Three proposed lower bounds for 6 spin-polarized electrons in a 3D trap

In the 3D continuum and in oscillator units, 6 spin-polarized electrons have H = Σ (pᵢ² + rᵢ²)/2 + Σ 6/rᵢⱼ, with 15 pairs. E is the lowest energy.
Test these claims.
(a) The ground state without repulsion, at 16, has a mean rᵢⱼ² of 5.8. By Jensen's inequality E ≥ 16 + 90/√5.8.
(b) Add a neutralizing ball of radius 3.6. The field's energy is positive, so Σ 1/rᵢⱼ ≥ 0.9·6²/3.6 − Σ rᵢⱼ²/(2·3.6³), and E ≥ 3/2 + (29/2)·√(1 − 36/3.6³) + 194.4/3.6.
(c) Use 1/r ≥ 3/(2·3.6) − r²/(2·3.6³) and Σ rᵢⱼ² ≤ 6Σ rᵢ², then fill the softened oscillator: E ≥ 16·√(1 − 36/3.6³) + 135/3.6.

Final and intermediate bounds are rounded outwards (lower ones down, upper ones up), with their coefficients rounded in the safe direction. Gaps come from the printed bounds.

1. A determinant. Fill the unit oscillator's orbitals, labelled by Cartesian quanta: (0,0,0) (1,0,0) (0,1,0) (0,0,1) (1,1,0) (1,0,1) for all spins parallel. The pair distribution follows from the form factors ⟨a|e^(ik·r)|b⟩, quoted without e^(−x/2), where x = k²/2. Each mode contributes the Laguerre polynomial Lₙ(y) on the diagonal, and the squared modulus (m!/n!)y^(n−m)[Lₘ^(n−m)(y)]² between m < n quanta, with y half the square of that component of k.
Averaged over directions, the square of the diagonal form factors' sum is 36 − 28x + 107x²/15 − 68x³/105 + 8x⁴/315.
Exchange removes the sum of all squared moduli, 6 + 5x²/3 + 8x⁴/315.
Halving the rest, Σ⟨e^(ik·rᵢⱼ)⟩ = (15 − 14x + 41x²/15 − 34x³/105)e^(−x). By Fourier transformation, xʲe^(−x) adds to ⟨rˢ⟩ the Gaussian's value times (−s/2)(1 − s/2)…(j − 1 − s/2).
In Σ⟨1/rᵢⱼ⟩ the powers of x count as 1, 1/2, 3/4, 15/8 times √(2/π), which gives (15 − 7 + 2.05 − 17/28)·√(2/π) ≤ 7.5344.
No particle can lose a quantum, so the centre of mass is in its ground state, and the relative motion has the oscillator energy 7 + 15/2 = 29/2, half of it kinetic.

2. The upper bound. Stretching only the relative coordinates by t gives ⟨H⟩ ≤ 3/2 + 29/(4t²) + 29t²/4 + 45.207/t. At t = 1.56, E ≤ 51.11.

3. A bound that holds. 1/r is convex in r², so 1/r ≥ 3/(2d) − r²/(2d³) for any d > 0, which leaves a solvable oscillator. The sum of rᵢⱼ² is the particle number times the sum of squared distances from the centre of mass, so only the relative modes soften, to a frequency Ω. Here Ω² = 1 − 36/d³ and the constant is 135/d. Filling shells, the relative modes give at least (29/2)Ω. At and near the optimized d:
d = 3.6: Ω = √(1 − 36/3.6³) ≥ 0.4779 and E ≥ 3/2 + (29/2)·0.4779 + 135/3.6 ≥ 45.92
d = 4.5: Ω = √(1 − 36/4.5³) ≥ 0.7777 and E ≥ 3/2 + (29/2)·0.7777 + 135/4.5 ≥ 42.77

4. The claims.
(a) comes to 53.37 (rounded down), and is false: the trial state lies at least 2.26 below it. Jensen's inequality needs the mean rᵢⱼ² of the interacting state, which is free to expand.
(b) comes to 62.42 (rounded down), and is false: the trial state lies at least 11.31 below it. The field's energy includes each electron's own, which has to be made finite by smearing and then subtracted. With balls, that takes off at least 0.9·6^(4/3)/3.6.
(c) comes to 45.14 (rounded down), and is sound. It softens the centre of mass too, which step 3 avoids.

Result: 45.92 ≤ E ≤ 51.11. Relative to the trial energy's rise above the free level, 51.11 − 16 = 35.11, the gaps are 14.8% (tangent) and 17.0% (claim (c)).